A lower bound worked in full for MgCH₂ with C–H at 1.3 Å, (4e, 4o)

The model geometry is Cs, with these bond lengths in Å: Mg–C 2.06; each C–H 1.12. Angles: H1–C–H2 105°, H1–C–Mg 107°. From there C–H1 and C–H2 are set to 1.3 Å, the pieces moving rigidly. H is the Coulomb Hamiltonian of 4 electrons in the 4 natural orbitals of a ¹A′ CASSCF/cc-pVDZ solution, with 8 inner orbitals (7 a′, 1 a″) kept full.

Orbitals (Cs labels; main atomic weights):
1 (a′): σ(C–H); C 2p 47%, H 1s 43%
2 (a″): σ(C–H); C 2p 52%, H 1s 48%
3 (a′): σ*(C–H); H 1s 53%, C 2p 28%
4 (a″): σ*(C–H); H 1s 51%, C 2p 47%

With E_pq = Σ_σ a†_pσ a_qσ, and leaving out the constant energy of the nuclei and inner orbitals, H = Σ h_pq E_pq + ½ Σ (pq|rs)(E_pq E_rs − δ_qr E_ps). The integrals below, rounded to whole millihartrees (mEh), define this finite model, whose lower bounds say nothing about the continuum. Those not related to them by permutation symmetry are zero.
h₁₁ = −1911, h₂₂ = −1773, h₃₃ = −1329, h₄₄ = −1250, h₁₃ = −205, h₂₄ = 140
(11|11) = 517, (22|22) = 470, (33|33) = 559, (44|44) = 534, (11|22) = 465, (11|33) = 520, (11|44) = 475, (22|33) = 475, (22|44) = 483, (33|44) = 507
(12|12) = 108, (13|13) = 122, (14|14) = 49, (23|23) = 67, (24|24) = 117, (34|34) = 111
(11|13) = 77, (11|24) = −32, (12|14) = 38, (12|23) = −52, (12|34) = −101, (13|22) = 38, (13|24) = −94, (13|33) = 82, (13|44) = 58, (14|23) = −55, (14|34) = −45, (22|24) = −40, (23|34) = 59, (24|33) = −32, (24|44) = −69

Enclose its lowest singlet energy E by a trial state and a certificate short enough to check.

Energy bounds are rounded outwards (lower ones down, upper ones up), and floors on eigenvalues and the certificate's constant are rounded down. Gaps come from the printed energies.

The determinant Φ with occupations |2200⟩ has E₀ = 2h₁₁ + 2h₂₂ + (11|11) + (22|22) + 4(11|22) − 2(12|12) = −4737. These orthogonal functions have its spin:
E₃₁E₄₂Φ, with squared norm 4 and coupling to Φ 4(13|24) − 2(14|23) = −266
E₃₁²Φ/2, with coupling to Φ (13|13) = 122, lies −2h₁₁ + 2h₃₃ − (11|11) + (33|33) − 4(11|22) + 4(22|33) + 2(12|12) − 2(23|23) = 1328 above it
E₄₂²Φ/2, with coupling to Φ (24|24) = 117
E₃₂²Φ/2, with coupling to Φ (23|23) = 67
E₄₁²Φ/2, with coupling to Φ (14|14) = 49
On Φ and these, H − E₀ has the lower triangle [0; −266, 5882; 122, −174, 1328; 117, −174, 0, 1268; 67, 312, 108, 111, 1169; 49, 312, 111, 108, 0, 1393]. The coefficients 1, 0.04, −0.08, −0.08, −0.05, −0.03 give E ≤ −4737 − 35.9246/1.0226 ≤ −4772.13. Full CI, which is numerically exact, gives E ≤ −4783.968, so the correlation energy E₀ − E is 46.968 mEh.

On 4 electrons, H is a sum over pairs of K = (h + h′)/3 + v, where h and h′ act on the pair's two electrons and v is their repulsion. A singlet has on average 3 singlet and 3 triplet pairs. Each costs at least K's lowest eigenvalue for its spin (the D condition). The normalized pair 11 has 2×(−1911)/3 + 517 = −757.0, and 12 has (−1911 − 1773)/3 + 465 ± 108. Here are K's blocks, as rounded lower triangles, each with a floor on its eigenvalues that was proved by exact elimination.
Singlet 11, 13, 22, 24, 33, 44: [−757.0; 12.3, −438.0; 108.0, −73.5, −712.0; 53.7, −156.0, 9.4, −407.7; 122.0, 19.3, 67.0, 83.4, −327.0; 49.0, −63.6, 117.0, −31.6, 111.0, −299.3] ≥ −864.4
Singlet 12, 14, 23, 34: [−655.0; 52.7, −529.7; −82.3, −195.0, −492.0; −149.0, −55.3, 73.7, −241.7] ≥ −724.2
Triplet 12, 14, 23, 34: [−871.0; −23.3, −627.7; −21.7, −7.0, −626.0; −39.0, 34.7, 44.3, −463.7] ≥ −877.7
Triplet 13, 24: [−682.0; −46.0, −641.7] ≥ −712.1
So E ≥ −3×864.4 − 3×877.7 = −5226.3, a gap of 942% of the correlation energy.

Holes give the Q condition. The full shell has the Fock elements F₁₁ = −1911 + 517 + 2×465 − 108 + 2×520 − 122 + 2×475 − 49 = 1247, F₂₂ = −1773 + 470 + 2×465 − 108 + 2×475 − 67 + 2×483 − 117 = 1251, F₃₃ = −1329 + 559 + 2×520 − 122 + 2×475 − 67 + 2×507 − 111 = 1934, F₄₄ = −1250 + 534 + 2×475 − 49 + 2×483 − 117 + 2×507 − 111 = 1937, F₁₃ = 243 and F₂₄ = −194, and the energy tr(h + F) = 106. Its 4 holes have −F for h and the same repulsion, and form 3 singlet and 3 triplet pairs.
Singlet 11, 13, 22, 24, 33, 44: [−314.3; −5.7, −418.3; 108.0, −73.5, −364.0; 53.7, −156.0, 34.9, −462.7; 122.0, 1.4, 67.0, 83.4, −730.3; 49.0, −63.6, 117.0, −6.1, 111.0, −757.3] ≥ −882.7
Singlet 12, 14, 23, 34: [−259.7; 70.7, −537.3; −95.0, −195.0, −519.7; −149.0, −68.0, 91.7, −672.3] ≥ −740.7
Triplet 12, 14, 23, 34: [−475.7; −5.3, −635.3; −9.0, −7.0, −653.7; −39.0, 22.0, 26.3, −894.3] ≥ −902.4
Triplet 13, 24: [−662.3; −46.0, −696.7] ≥ −728.7
So E ≥ 106 − 3×882.7 − 3×902.4 = −5249.3, a gap of 991%.

Subtracting squares first does better. Let γ_pq = ⟨E_pq⟩ and Γ_pq,rs = Σ_στ ⟨a†_pσ a†_qτ a_sτ a_rσ⟩ = Γ_qp,sr = Γ_rs,pq in a real state, so that ⟨H⟩ = Σ h_pq γ_pq + ½ Σ (pr|qs) Γ_pq,rs. ‖B‖² is ⟨B†B⟩ summed over any spin components, P†_pq = a†_p↑a†_q↓ + a†_q↑a†_p↓ (one term if p = q), and σ_pq = a†_p σ a_q with Pauli's matrices.
s₁ = ‖P†₁₂ − 0.42P†₂₃ + 0.29P†₁₄ − 0.13P†₃₄‖² = 2.5548 − 1.0841γ₁₁ − 1.1764γ₂₂ − 0.1933γ₃₃ − 0.101γ₄₄ + 0.9154γ₁₃ − 0.6892γ₂₄ + Γ₁₂,₁₂ + Γ₁₂,₂₁ + 0.0841Γ₁₄,₁₄ + 0.0841Γ₁₄,₄₁ + 0.1764Γ₂₃,₂₃ + 0.1764Γ₂₃,₃₂ + 0.0169Γ₃₄,₃₄ + 0.0169Γ₃₄,₄₃ + 0.58Γ₁₂,₁₄ − 0.84Γ₁₂,₂₃ − 0.84Γ₁₂,₃₂ − 0.26Γ₁₂,₃₄ + 0.58Γ₁₂,₄₁ − 0.26Γ₁₂,₄₃ − 0.2436Γ₁₄,₂₃ − 0.2436Γ₁₄,₃₂ − 0.0754Γ₁₄,₃₄ − 0.0754Γ₁₄,₄₃ + 0.1092Γ₂₃,₃₄ + 0.1092Γ₂₃,₄₃
s₂ = ‖P†₂₂ + 0.92P†₁₁ + 0.15P†₃₃ + 0.13P†₄₄‖² = 1.8858 − 0.8464γ₁₁ − γ₂₂ − 0.0225γ₃₃ − 0.0169γ₄₄ + 0.4232Γ₁₁,₁₁ + 0.5Γ₂₂,₂₂ + 0.01125Γ₃₃,₃₃ + 0.00845Γ₄₄,₄₄ + 0.92Γ₁₁,₂₂ + 0.138Γ₁₁,₃₃ + 0.1196Γ₁₁,₄₄ + 0.15Γ₂₂,₃₃ + 0.13Γ₂₂,₄₄ + 0.0195Γ₃₃,₄₄
s₃ = ‖P†₁₃ − 0.67P†₂₂ − 0.58P†₂₄ − 0.07P†₄₄‖² = 3.1266 − γ₁₁ − 0.7853γ₂₂ − γ₃₃ − 0.3413γ₄₄ − 0.8584γ₂₄ + Γ₁₃,₁₃ + Γ₁₃,₃₁ + 0.22445Γ₂₂,₂₂ + 0.3364Γ₂₄,₂₄ + 0.3364Γ₂₄,₄₂ + 0.00245Γ₄₄,₄₄ − 1.34Γ₁₃,₂₂ − 1.16Γ₁₃,₂₄ − 1.16Γ₁₃,₄₂ − 0.14Γ₁₃,₄₄ + 0.7772Γ₂₂,₂₄ + 0.0469Γ₂₂,₄₄ + 0.0812Γ₂₄,₄₄
s₄ = ‖E₂₄ − 0.98E₁₃ + 0.19E₄₂ − 0.19E₃₁‖² = 0.0361γ₁₁ + 0.0361γ₂₂ + 0.9604γ₃₃ + γ₄₄ + 0.9965Γ₁₃,₃₁ + 1.0361Γ₂₄,₄₂ + 0.3724Γ₁₁,₃₃ − 0.7524Γ₁₂,₃₄ − 2.0322Γ₁₄,₃₂ + 0.38Γ₂₂,₄₄
s₅ = ‖σ₁₂ + 0.77σ₂₁ − 0.57σ₃₄ − 0.44σ₄₃‖² = 1.7787γ₁₁ + 3γ₂₂ + 0.5808γ₃₃ + 0.9747γ₄₄ − 3.1858Γ₁₂,₁₂ − 1.5929Γ₁₂,₂₁ − 1.037Γ₃₄,₃₄ − 0.5185Γ₃₄,₄₃ − 4.62Γ₁₁,₂₂ + 1.7578Γ₁₃,₂₄ + 3.5156Γ₁₃,₄₂ + 1.8176Γ₁₄,₂₃ + 3.6352Γ₁₄,₃₂ − 1.5048Γ₃₃,₄₄
s₆ = ‖σ₁₃ − 0.79σ₂₄ − 0.15σ₃₁ + 0.13σ₄₂‖² = 0.0675γ₁₁ + 0.0507γ₂₂ + 3γ₃₃ + 1.8723γ₄₄ − 2.045Γ₁₃,₁₃ − 1.0225Γ₁₃,₃₁ − 1.282Γ₂₄,₂₄ − 0.641Γ₂₄,₄₂ + 0.9Γ₁₁,₃₃ − 0.497Γ₁₂,₃₄ − 0.994Γ₁₂,₄₃ + 3.238Γ₁₄,₂₃ + 1.619Γ₁₄,₃₂ + 0.6162Γ₂₂,₄₄
s₇ = ‖E₁₂ − 0.92E₃₄‖² = γ₂₂ + 0.8464γ₄₄ + Γ₁₂,₂₁ + 0.8464Γ₃₄,₄₃ − 1.84Γ₁₄,₂₃
s₈ = ‖P†₁₁ + 0.63P†₂₄ − 0.22P†₁₃ + 0.11P†₃₃‖² = 1.9027 − 1.0484γ₁₁ − 0.3969γ₂₂ − 0.0605γ₃₃ − 0.3969γ₄₄ + 0.4884γ₁₃ + 0.5Γ₁₁,₁₁ + 0.0484Γ₁₃,₁₃ + 0.0484Γ₁₃,₃₁ + 0.3969Γ₂₄,₂₄ + 0.3969Γ₂₄,₄₂ + 0.00605Γ₃₃,₃₃ − 0.44Γ₁₁,₁₃ + 1.26Γ₁₁,₂₄ + 0.11Γ₁₁,₃₃ − 0.2772Γ₁₃,₂₄ − 0.0484Γ₁₃,₃₃ − 0.2772Γ₁₃,₄₂ + 0.1386Γ₂₄,₃₃
s₉ = ‖E₁₄ − 0.66E₂₃ − 0.07E₃₂ + 0.05E₄₁‖² = 0.0025γ₁₁ + 0.0049γ₂₂ + 0.4356γ₃₃ + γ₄₄ + 1.0025Γ₁₄,₄₁ + 0.4405Γ₂₃,₃₂ + 0.1Γ₁₁,₄₄ − 0.206Γ₁₂,₄₃ − 1.327Γ₁₃,₄₂ + 0.0924Γ₂₂,₃₃
s₁₀ = ‖E₂₃ + 0.35E₄₃ + 0.06E₃₂ − 0.04E₄₁‖² = 0.0016γ₁₁ + 0.0036γ₂₂ + 1.1225γ₃₃ − 0.028γ₁₃ + 0.0016Γ₁₄,₄₁ + 1.0036Γ₂₃,₃₂ + 0.1225Γ₃₄,₄₃ − 0.08Γ₁₂,₄₃ − 0.0048Γ₁₃,₄₂ − 0.028Γ₁₄,₄₃ + 0.12Γ₂₂,₃₃ + 0.7Γ₂₃,₃₄ + 0.042Γ₂₄,₃₃

In ⟨H⟩ − 116s₁ − 138.7s₂ − 71s₃ − 157.8s₄ − 5s₅ − 14s₆ − 39.7s₇ − 50s₈ − 132.1s₉ − 89s₁₀, these coefficients change:
constant: −2.5548×116 − 1.8858×138.7 − 3.1266×71 − 1.9027×50 ≥ −875.05
γ₁₁: −1911 + 1.0841×116 + 0.8464×138.7 + 71 − 0.0361×157.8 − 1.7787×5 − 0.0675×14 + 1.0484×50 − 0.0025×132.1 − 0.0016×89 ≈ −1560.44
γ₂₂: −1773 + 1.1764×116 + 138.7 + 0.7853×71 − 0.0361×157.8 − 3×5 − 0.0507×14 − 39.7 + 0.3969×50 − 0.0049×132.1 − 0.0036×89 ≈ −1484.31
γ₃₃: −1329 + 0.1933×116 + 0.0225×138.7 + 71 − 0.9604×157.8 − 0.5808×5 − 3×14 + 0.0605×50 − 0.4356×132.1 − 1.1225×89 ≈ −1583.33
γ₄₄: −1250 + 0.101×116 + 0.0169×138.7 + 0.3413×71 − 157.8 − 0.9747×5 − 1.8723×14 − 0.8464×39.7 + 0.3969×50 − 132.1 ≈ −1546.45
γ₁₃: −410 − 0.9154×116 − 0.4884×50 + 0.028×89 ≈ −538.11
γ₂₄: 280 + 0.6892×116 + 0.8584×71 ≈ 420.89
Γ₁₁,₁₁: 258.5 − 0.4232×138.7 − 0.5×50 ≈ 174.8
Γ₁₂,₁₂: 465 − 116 + 3.1858×5 ≈ 364.93
Γ₁₂,₂₁: 108 − 116 + 1.5929×5 − 39.7 ≈ −39.74
Γ₁₃,₁₃: 520 − 71 + 2.045×14 − 0.0484×50 = 475.21
Γ₁₃,₃₁: 122 − 71 − 0.9965×157.8 + 1.0225×14 − 0.0484×50 ≈ −94.35
Γ₁₄,₁₄: 475 − 0.0841×116 ≈ 465.24
Γ₁₄,₄₁: 49 − 0.0841×116 − 1.0025×132.1 − 0.0016×89 ≈ −93.33
Γ₂₂,₂₂: 235 − 0.5×138.7 − 0.22445×71 ≈ 149.71
Γ₂₃,₂₃: 475 − 0.1764×116 ≈ 454.54
Γ₂₃,₃₂: 67 − 0.1764×116 − 0.4405×132.1 − 1.0036×89 ≈ −100.97
Γ₂₄,₂₄: 483 − 0.3364×71 + 1.282×14 − 0.3969×50 ≈ 457.22
Γ₂₄,₄₂: 117 − 0.3364×71 − 1.0361×157.8 + 0.641×14 − 0.3969×50 ≈ −81.25
Γ₃₃,₃₃: 279.5 − 0.01125×138.7 − 0.00605×50 ≈ 277.64
Γ₃₄,₃₄: 507 − 0.0169×116 + 1.037×5 ≈ 510.22
Γ₃₄,₄₃: 111 − 0.0169×116 + 0.5185×5 − 0.8464×39.7 − 0.1225×89 ≈ 67.13
Γ₄₄,₄₄: 267 − 0.00845×138.7 − 0.00245×71 ≈ 265.65
Γ₁₁,₁₃: 154 + 0.44×50 = 176
Γ₁₁,₂₂: 108 − 0.92×138.7 + 4.62×5 ≈ 3.5
Γ₁₁,₂₄: 76 − 1.26×50 = 13
Γ₁₁,₃₃: 122 − 0.138×138.7 − 0.3724×157.8 − 0.9×14 − 0.11×50 ≈ 25.99
Γ₁₁,₄₄: 49 − 0.1196×138.7 − 0.1×132.1 ≈ 19.2
Γ₁₂,₁₄: −64 − 0.58×116 = −131.28
Γ₁₂,₂₃: −104 + 0.84×116 = −6.56
Γ₁₂,₃₂: 76 + 0.84×116 = 173.44
Γ₁₂,₃₄: −188 + 0.26×116 + 0.7524×157.8 + 0.497×14 ≈ −32.15
Γ₁₂,₄₁: 76 − 0.58×116 = 8.72
Γ₁₂,₄₃: −110 + 0.26×116 + 0.994×14 + 0.206×132.1 + 0.08×89 ≈ −31.59
Γ₁₃,₂₂: −104 + 1.34×71 = −8.86
Γ₁₃,₂₄: −202 + 1.16×71 − 1.7578×5 + 0.2772×50 ≈ −114.57
Γ₁₃,₃₃: 164 + 0.0484×50 = 166.42
Γ₁₃,₄₂: −110 + 1.16×71 − 3.5156×5 + 0.2772×50 + 1.327×132.1 + 0.0048×89 ≈ 144.37
Γ₁₃,₄₄: −90 + 0.14×71 = −80.06
Γ₁₄,₂₃: −202 + 0.2436×116 − 1.8176×5 − 3.238×14 + 1.84×39.7 ≈ −155.11
Γ₁₄,₃₂: −188 + 0.2436×116 + 2.0322×157.8 − 3.6352×5 − 1.619×14 ≈ 120.1
Γ₁₄,₃₄: 116 + 0.0754×116 ≈ 124.75
Γ₁₄,₄₃: −90 + 0.0754×116 + 0.028×89 ≈ −78.76
Γ₂₂,₂₄: −80 − 0.7772×71 ≈ −135.18
Γ₂₂,₃₃: 67 − 0.15×138.7 − 0.0924×132.1 − 0.12×89 ≈ 23.31
Γ₂₂,₄₄: 117 − 0.13×138.7 − 0.0469×71 − 0.38×157.8 − 0.6162×14 ≈ 27.05
Γ₂₃,₃₄: 118 − 0.1092×116 − 0.7×89 ≈ 43.03
Γ₂₃,₄₃: −64 − 0.1092×116 ≈ −76.67
Γ₂₄,₃₃: 118 − 0.1386×50 − 0.042×89 ≈ 107.33
Γ₂₄,₄₄: −138 − 0.0812×71 ≈ −143.77
Γ₃₃,₄₄: 111 − 0.0195×138.7 + 1.5048×5 ≈ 115.82
Sharing each, unrounded, among its equal moments gives new integrals, and a new K.
Singlet 11, 13, 22, 24, 33, 44: [−690.69; −2.38, −667.07; 3.50, −6.26, −690.11; 9.19, 14.90, 3.62, −634.29; 25.99, −9.16, 23.31, 75.90, −500.28; 19.20, −56.61, 27.05, −2.45, 115.82, −499.66] ≥ −694.32
Singlet 12, 14, 23, 34: [−689.72; 8.87, −663.71; −6.25, −17.51, −668.98; −31.87, −66.69, 53.33, −465.91] ≥ −694.29
Triplet 12, 14, 23, 34: [−610.25; 0.15, −477.06; −0.31, −137.61, −467.04; −0.28, 12.07, −10.30, −600.16] ≥ −610.28
Triplet 13, 24: [−478.36; −129.47, −471.78] ≥ −604.59
So E ≥ −875.05 − 3×694.32 − 3×610.28 = −4788.85, a gap of 10%, and with the short trial state −4788.85 ≤ E ≤ −4772.13.

What each square buys, with the weights optimized afresh each time:
square | E ≥ with those up to it | E ≥ with all but it
s₁ | −5038 | −4942.1
s₂ | −4898.5 | −4990
s₃ | −4850.9 | −4816.5
s₄ | −4821.6 | −4841.4
s₅ | −4814.2 | −4799.9
s₆ | −4810.5 | −4794.5
s₇ | −4808.6 | −4808.0
s₈ | −4799.8 | −4807.2
s₉ | −4792.2 | −4797.0
s₁₀ | −4788.5 | −4792.2

A semidefinite program over all squares of aa, a†a† and a†a (DQG) certifies −4785.225 (a gap of 2.7%, in 0.02 s). Adding T1 and T2′, the sums of two squares of cubic operators whose three-electron terms cancel, gives −4783.984 (a gap of 0.034%, in 0.07 s).